The hyperfine ground state of a colour centre with 20 nuclei

A spin 1/2, S₁, has H = Σ A S₁·I (model values, MHz) with 1 × ¹⁵N (I = 1/2, A = 30), 3 × ¹³C (I = 1/2, A = 15), 6 × ¹³C (I = 1/2, A = 10), 2 × ¹³C (I = 1/2, A = 2), 6 × ¹³C (I = 1/2, A = −1), 1 × ¹³C (I = 1/2, A = −6) and 1 × ¹³C (I = 1/2, A = −24). Bound the lowest energy E₀.

Bounds are rounded outwards (lower ones down, upper ones up), term by term in the sums for δ. Errors come from the printed bounds.

E₀ is at least the sum of the minima of H's parts, and for spins a ≤ b a dot product lies between −a(b+1) and ab. Nucleus by nucleus, E₀ ≥ −30×(1/2)×(1/2 + 1) − 3×15×(1/2)×(1/2 + 1) − 6×10×(1/2)×(1/2 + 1) − 2×2×(1/2)×(1/2 + 1) − 6×1×(1/2)×(1/2) − 6×(1/2)×(1/2) − 24×(1/2)×(1/2) = −113.25.

Call the groups' total spins S₂ to S₈. A star of bonds has no sign problem, so by Perron–Frobenius the ground state has each at its largest size, K = 1/2 for S₂, 3×1/2 = 3/2 for S₃, 6×1/2 = 3 for S₄, 2×1/2 = 1 for S₅, 6×1/2 = 3 for S₆, 1/2 for S₇ and 1/2 for S₈. Lieb–Mattis gives its total spin, S = |1/2 + 3/2 + 3 + 1 − 3 − 1/2 − 1/2 − 1/2| = 3/2. The collinear state gives E₀ ≤ −(1/2)×(30×1/2 + 15×3/2 + 10×3 + 2×1 + 1×3 + 6×1/2 + 24×1/2) = −43.75, and group by group E₀ ≥ −30×(1/2)×(1/2 + 1) − 15×(1/2)×(3/2 + 1) − 10×(1/2)×(3 + 1) − 2×(1/2)×(1 + 1) − 1×(1/2)×3 − 6×(1/2)×(1/2) − 24×(1/2)×(1/2) = −72.25.

Slice the couplings into nested layers, each with one coupling to a sum of spins S(…):
  15 S₁·S₂ ≥ −15×(1/2)×(1/2 + 1) = −11.25
  5 S₁·S(2,3) ≥ −5×(1/2)×(2 + 1) = −7.5
  8 S₁·S(2,3,4) ≥ −8×(1/2)×(5 + 1) = −24
  2 S₁·S(2,3,4,5) ≥ −2×(1/2)×(6 + 1) = −7
  −S₁·S₆ ≥ −1×(1/2)×3 = −1.5
  −6 S₁·S₇ ≥ −6×(1/2)×(1/2) = −1.5
  −24 S₁·S₈ ≥ −24×(1/2)×(1/2) = −6
So E₀ ≥ −58.75.

The negative couplings give at least −9, and the positive ones can be treated better. For spin 1/2 and A > 0 the ground state has every group up and the central spin down, mixed with single flip-flops. Its energy is −ΣAK/2 − δ, where the secular equation reads δ = Σ A²K/(2ΣAK + 2δ − A). Here 2ΣAK = 139 and A²K = 30²×1/2 = 450, 15²×3/2 = 337.5, 10²×3 = 300, 2²×1 = 4. The right side falls with δ, so upper and lower bounds alternate, starting from half the largest A:
  δ ≤ 15 gives δ ≥ 450/139 + 337.5/154 + 300/159 + 4/167 ≥ 3.237 + 2.191 + 1.886 + 0.023 = 7.337
  δ ≥ 7.337 gives δ ≤ 450/123.674 + 337.5/138.674 + 300/143.674 + 4/151.674 ≤ 3.639 + 2.434 + 2.089 + 0.027 = 8.189
  δ ≤ 8.189 gives δ ≥ 450/125.378 + 337.5/140.378 + 300/145.378 + 4/153.378 ≥ 3.5891 + 2.4042 + 2.0635 + 0.026 = 8.0828
  δ ≥ 8.0828 gives δ ≤ 450/125.1656 + 337.5/140.1656 + 300/145.1656 + 4/153.1656 ≤ 3.5953 + 2.4079 + 2.0667 + 0.0262 = 8.0961
So E₀ ≥ −9 − (139/4 + 8.0961) = −51.8461.

From above, couple spins of sizes a and b to c (a ⊗ b → c), step by step. In a coupled state Sᵢ acts as gᵢS(X) (projection theorem), with g = 1 at first. Joining X to Y adds the energy G times the product S(X)·S(Y), where G = Σ A gᵢgⱼ over the bonds between them:
  Align S(1,8) to 1: g = 1/2, inner bonds −24×0.25 = −6.
  Align S(3,4) to 9/2: g = 1/3 for spin 3/2 and 2/3 for spin 3.
  S(3,4) with S₇, 9/2 ⊗ 1/2 → 4: product (20 − 24.75 − 0.75)/2 = −2.75, G = 0, energy 0; g scales by (24.75 − 2.75)/20 = 11/10 and −1/10.
  S₂ with S(3,4,7), 1/2 ⊗ 4 → 9/2: product (24.75 − 0.75 − 20)/2 = 2, G = 0, energy 0; g scales by (0.75 + 2)/24.75 = 1/9 and 8/9.
  S(1,8) with S(2,3,4,7), 1 ⊗ 9/2 → 7/2: product (15.75 − 2 − 24.75)/2 = −5.5, G = 30×(1/9)×(1/2) + 15×(44/135)×(1/2) + 10×(1/2)×(88/135) − 6×(−4/45)×(1/2) = 1031/135, energy −11341/270; g scales by (2 − 5.5)/15.75 = −2/9 and 11/9.
  S(1,2,3,4,7,8) with S₅, 7/2 ⊗ 1 → 9/2: product (24.75 − 15.75 − 2)/2 = 3.5, G = 2×(−1/9) = −2/9, energy −7/9; g scales by (15.75 + 3.5)/24.75 = 7/9 and 2/9.
  S(1…5,7,8) with S₆, 9/2 ⊗ 3 → 3/2: product (3.75 − 24.75 − 12)/2 = −16.5, G = −1×(−7/81) = 7/81, energy −77/54.
So E₀ ≤ −6 − 11341/270 − 7/9 − 77/54 = −6778/135, with S = 3/2.

Diagonalizing 992 states certifies −51.516 ≤ E₀ ≤ −51.515 MHz. Measured from the upper end, and relative to the 7.765 that it gains below the collinear state, the errors are 795% for nuclei, 267% for groups, 93% for layers, 4.3% for δ and 17% for the coupled state. At total Sᶻ = 3/2, ⟨Sᶻ⟩ ≈ −0.275 for S₁, 0.304 for S₂, 1.000 for S₃, 2.064 for S₄, 0.778 for S₅, −1.792 for S₆, −0.293 for S₇ and −0.287 for S₈, which add up to it apart from rounding.